The mixture A₅B in a two-dimensional trap, with Gaussian forces

Five bosons A of mass 4 and one particle B of mass 3 move in ℝ², each with p²/2m + ½mx² (ħ = ω = 1). A pair at distance r has V = −exp(−r²/4) for AA and V = −exp(−r²/4) for AB. E is the ground-state energy.

Bounds, including those on the pairs' levels, are rounded outwards (lower ones down, upper ones up). The gap and percentages come from the printed numbers.

The total mass is 20 + 3 = 23. Post's identity makes H − 1 a sum of pair terms ½wp² + ½kr² + V, with k = mm′/23 and w = (m + m′)²/(23mm′). Bazley's projection certifies their levels.
pair | number | k | w | √(wk) | first order | level ≥
AA | 10 | 16/23 | 4/23 | 0.3478 | 0.3478 − 0.8889 | −0.5527
AB | 5 | 12/23 | 49/276 | 0.3043 | 0.3043 − 0.8727 | −0.5845
So E ≥ 1 − 10 × 0.5527 − 5 × 0.5845 = −7.4495.

The internal kinetic energy of A₅ can be reshared, since any normalized mix of pᵢ − P/N, pⱼ − P′/N′ and two species' relative momentum is conjugate to r, with P and P′ their total momenta. A share s from N bosons of total mass M gives like pairs w = 4s/M, and n unlike pairs √w = Σ√(s(N − 1)²/Mn) + √((M + M′)²/23MM′n). A gives 0.86 (was 20/23) to AA and 0.14 (was 3/23) to AB (0.19 s to optimize).
pair | w, rounded down | √(wk) | first order | level ≥
AA | 0.86 × 1/5 ≥ 0.17200 | 0.3459 | 0.3459 − 0.8894 | −0.5551
AB | [√(0.14 × 4/25) + √(23/300)]² ≥ 0.18194 | 0.3081 | 0.3081 − 0.8714 | −0.5795
Now E ≥ 1 − 10 × 0.5551 − 5 × 0.5795 = −7.4485.

From above take exp(−½Σar²), with a = 0.88 for AA and 0.7 for AB. A pair has ⟨r²⟩ = R and ⟨exp(−r²/4)⟩ = (1 + R/4)^(−1), where R is its resistance in a network of conductances a. Modes within A have stiffness 5 × 0.88 + 1 × 0.7 = 5.1. Energies are rounded up.
pair | R | (1/2)a(1/m + 1/m′) | (1/2)kR | ⟨V⟩ | all such pairs
AA | 2/5.1 ≈ 0.392157 | 0.220000 | 0.136403 | −0.910714 | −5.543110
AB | (4/5)/5.1 + 1/3.500 ≈ 0.442577 | 0.204167 | 0.115455 | −0.900378 | −2.903780
With the centre of mass, E ≤ −7.4468.

So −7.4485 ≤ E ≤ −7.4468. The gap 0.0017 is 0.013% of the trial state's Σ|⟨V⟩| = 13.6, and resharing closed 37% of Post's. Gaussians of the unrounded widths overshoot the reshared levels by totals of 0.0009 for AA and 0.0006 for AB, leaving 0.0002 for the trial state's extra kinetic energy and rounding.

Changing only AB gives:
V for AB | A's share to AB | Post | reshared | upper
exp(−r²/4) | 0.031 | 1.214 | 1.299 | 1.306
−0.5 exp(−r²/4) | 0.12 | −5.210 | −5.208 | −5.206
−2 exp(−r²/4) | 0.2 | −12.000 | −11.978 | −11.976